Nucleation of superconductivity at a surface in a uniform magnetic field

The linearized Ginzburg–Landau operator H = −∂²/∂x² + (−i∂/∂y − A(x))² acts in the continuum half-plane, with ∂ψ/∂x = 0.75ψ at x = 0. The field B = A′ is 1 for x > 0, and A(0) = 0. Enclose E, the bottom of the spectrum.

Bounds are rounded outwards (lower ones down, upper ones up), and the least values of G and the parabolas' minima are rounded down. Gaps come from the printed numbers.

Here A = x. For ψ = e^(iky)f(x), the potential for f is (A − k)², with lowest level E(k).

From above, take f = 3 + 2x − x² on 0 < x < 3, and 0 elsewhere.
x | ∫f² | ∫f′² | ∫Af² | ∫A²f²
0 to 3 | 153/5 | 12 | 351/10 | 1863/35
The best k is ⟨A⟩ ≈ 1.14706, with energy 0.3922 + 1.7395 − 1.3157 + 0.2206 (the last from the boundary), so E ≤ 1.037.

At k = 1.2, for any continuous F, expanding ∫(f′ + Ff)² ≥ 0 bounds E(k) by the least of G = F′ − F² + (A − 1.2)².
x | F | G | least
0 to 0.25 | −0.75 + 0.4x | 1.2775 − 1.8x + 0.84x² | 0.880
0.25 to 0.5 | −0.81 + 0.64x | 1.4239 − 1.3632x + 0.5904x² | 0.889
0.5 to 0.75 | −0.87 + 0.76x | 1.4431 − 1.0776x + 0.4224x² | 0.872
0.75 to 1 | −0.93 + 0.84x | 1.4151 − 0.8376x + 0.2944x² | 0.871
1 to 1.25 | −0.97 + 0.88x | 1.3791 − 0.6928x + 0.2256x² | 0.865
1.25 to 1.5 | −1.02 + 0.92x | 1.3196 − 0.5232x + 0.1536x² | 0.880
1.5 to 1.75 | −1.02 + 0.92x | 1.3196 − 0.5232x + 0.1536x² | 0.874
1.75 to 2 | −1.02 + 0.92x | 1.3196 − 0.5232x + 0.1536x² | 0.874
2 to 2.25 | −1.02 + 0.92x | 1.3196 − 0.5232x + 0.1536x² | 0.887
2.25 to 2.5 | −0.93 + 0.88x | 1.4551 − 0.7632x + 0.2256x² | 0.880
above 2.5 | −1.23 + x | 0.9271 + 0.06x | 1.077
The boundary term has the right sign, as F(0) = −0.75 ≥ −0.75, so E(1.2) ≥ 0.865, against an uncertified estimate of 0.923.

Outside −2.5 ≤ k ≤ 2.5, |A − k| ≥ 2.5 at x = 0. Any zero of A − k then has 2.5 magnetic lengths of uniform field on each side. Cut out with Neumann ends, that oscillator starts above 0.98|B|, and the potential is higher everywhere else, so E(k) ≥ 0.98. In between, E(k) − k² is a minimum of functions linear in k, so it's concave and lies above its chords. Fine step potentials bound E(k) at each node:
k | E(k) ≥ | parabola below E back to the last node (rounded) | its minimum
−2.5 | 10.572 | – | –
0.3 | 1.291 | k² − 1.1146k + 1.5354 | 1.291 at 0.3
1 | 0.936 | k² − 1.8071k + 1.7431 | 0.926 at 0.90
1.17 | 0.923 | k² − 2.2465k + 2.1825 | 0.920 at 1.12
1.23 | 0.922 | k² − 2.4167k + 2.3816 | 0.921 at 1.208
1.3 | 0.924 | k² − 2.5014k + 2.4859 | 0.921 at 1.251
1.37 | 0.927 | k² − 2.6271k + 2.6493 | 0.923 at 1.314
1.5 | 0.937 | k² − 2.7931k + 2.8766 | 0.926 at 1.40
1.7 | 0.955 | k² − 3.1100k + 3.3520 | 0.933 at 1.56
2.1 | 0.985 | k² − 3.7250k + 4.3975 | 0.928 at 1.86
2.5 | 0.996 | k² − 4.5725k + 6.1773 | 0.950 at 2.29
The weakest stretch, 1 to 1.17, gives E ≥ 0.920.

Finite elements at k = 1.219 give E ≤ 0.92266. Adding nodes where the bound is weakest, with each E(k) bounded to five places:
nodes | weakest k | lower | gap/max abs(B) | seconds
2 | 0.96 | −1.4 | 2.3 | 0.5
4 | 0.63 | 0.79 | 0.13 | 0.8
7 | 1.46 | 0.898 | 0.025 | 1
11 | 1.13 | 0.9211 | 0.0016 | 2
15 | 1.22 | 0.92255 | 1.1e-4 | 3
With 15 nodes, the parabolas stay above the unrounded upper bound outside [1.17, 1.25], so any minimizing k lies there.

At k = 1.219, ⟨x⟩ ≈ 1.22, ⟨(A − k)²⟩ ≈ 0.423 and E″ ≈ 0.50 (uncertified). The band dips at least 0.077 below the bulk Landau level 1. The commutator bound H ≥ B ≥ 1 is false here, as it omits a boundary term.